Torsional levels of bromoacetaldehyde

Let φ be the Br–C–C–O dihedral angle of bromoacetaldehyde (SMILES O=CCBr). In cm⁻¹, on 2π-periodic functions,

H = −(d/dφ)F(d/dφ) + V, F = 2.42 + 0.72 cos φ + 0.6 cos 2φ + 0.18 cos 3φ,
V = 470 + 403 cos φ − 70 cos 2φ − 315 cos 3φ − 56 cos 4φ + 11 cos 5φ.

V was fitted to MP2/def2-TZVPP energies along a relaxed scan (rms error 4 cm⁻¹), and F to the inverse reduced moment of inertia; the rounded numbers define H. Let E₀ < E₁ < … be the levels whose states are even in φ. Bound the ground level E₀ and the spacings above it, and find what they prove about the shape of bromoacetaldehyde. All claims are about this model, not about experiment.

Bounds, including derived ones, the tabulated min U and any figure marked "at least", are rounded outwards (lower ones down, upper ones up). Percentages come from the printed numbers.

Between 0° and 180°, V peaks at 54° (1073.5) and 180° (245.0). The well at 0° has V = 443.00 and V″ = 3333.0, so its harmonic quantum is √(2·3.9200·3333.0) = 161.65 and its harmonic ground level 523.83. The well at 125° has V = 0.39 and V″ = 2168.9, so its harmonic quantum is √(2·1.9790·2168.9) = 92.65 and its harmonic ground level 46.72.

For any S(φ), Barta's inequality with exp S gives E₀ ≥ min U, where U = V − (FS′)′ − FS′². A cosine series S makes U a polynomial in cos φ, whose minimum is checked by Sturm's theorem.

S = −12 cos φ − 5 cos 2φ gives U ≈ 164.0 + 33.5 cos φ − 19.6 cos 2φ − 60.2 cos 3φ + 102.7 cos 4φ + 67.0 cos 5φ + 25.8 cos 6φ + 4.5 cos 7φ, with the minima 30.7 at 35° and 26.5 at 127°.

S = −8.17 cos φ − 2.59 cos 2φ + 1.633 cos 3φ gives a U with the minima 428 at 0°, 43.13 at 117° and 43.13 at 134°.

S = −12.574 cos φ − 5.298 cos 2φ + 0.568 cos 3φ − 0.251 cos 4φ gives a U with the minima 43.49 at 34°, 43.41 at 118° and 43.39 at 135°.

cosines in S | best min U found | distance to the upper bound 44.968014, relative to the zero-point energy 44.6 | time
1 | 0.3 | 100% | 60 ms
2 | 26.4 | 42% | 100 ms
3 | 43.1 | 4.2% | 100 ms
4 | 43.3 | 3.7% | 200 ms
6 | 44.68 | 0.65% | 300 ms
8 | 44.86 | 0.24% | 500 ms
12 | 44.946 | 0.049% | 0.96 s

Excited levels need another argument. Keep cos mφ for m ≤ M. Within the omitted waves H ≥ 1.81m², and only the first 5 of them couple back, so a finite matrix bounds every level from below. That floor passes E₇ only from m ≈ √(519.6/1.81) = 16.9. The upper ends are Ritz values, and the results after this table use M = 36. Rows that would repeat the one above are left out.

M | E₀ | E₇ | time
12 | [44.0, 45.2] | [384, 626] | 10 ms
16 | [44.9650, 44.9696] | [486, 520] | 10 ms
20 | [44.967999, 44.968034] | [519.594194, 519.594197] | 10 ms
24 | [44.968013, 44.968014] | [519.594196, 519.594197] | 20 ms

In this table Barta's bound with 4 cosines is passed at M = 12. The lowest harmonic level, 46.72, is too high by at least 1.7.

With E₁ in [129.2892, 129.2893], the spacing E₁ − E₀ is 84.321 to 84.322. The same truncation works in the other sector, where the bounds are subtracted before rounding. Among sin mφ, the lowest level is 0.00077955 to 0.00077956 above E₀. E₀ is about 200.0 below the lowest peak, at 180°.

Which levels belong to the well at 0°? A Ritz vector's residual, over the certified distance to the neighbouring levels, bounds the error in any probability (Davis–Kahan), here by 2×10⁻⁵. The weights from 0° to 54°, with its symmetric images, are:

level | energy | weight
E₀ | [44.968013, 44.968014] | ≤ 0.001
E₁ | [129.2892, 129.2893] | ≤ 0.001
E₂ | [201.3825, 201.3826] | ≤ 0.001
E₃ | [251.6934, 251.6935] | ≤ 0.001
E₄ | [308.9084, 308.9085] | ≤ 0.001
E₅ | [386.0806, 386.0807] | ≤ 0.001
E₆ | [472.8034, 472.8035] | ≤ 0.001
E₇ | [519.594196, 519.594197] | ≥ 0.999

So E₇ is the first of these levels to lie mostly in that range, and it is below the well's rim, 1073.5. That conformer of bromoacetaldehyde is 474.62 to 474.63 cm⁻¹ above the ground level. Against the well at 125°, the minima alone would say 442.61, and the harmonic levels 477.11.

Gaps and ratios use the printed bounds unless stated. Intermediate decimals and uncertified values are each rounded from full precision, but the harmonic levels and the differences between wells use the printed ones.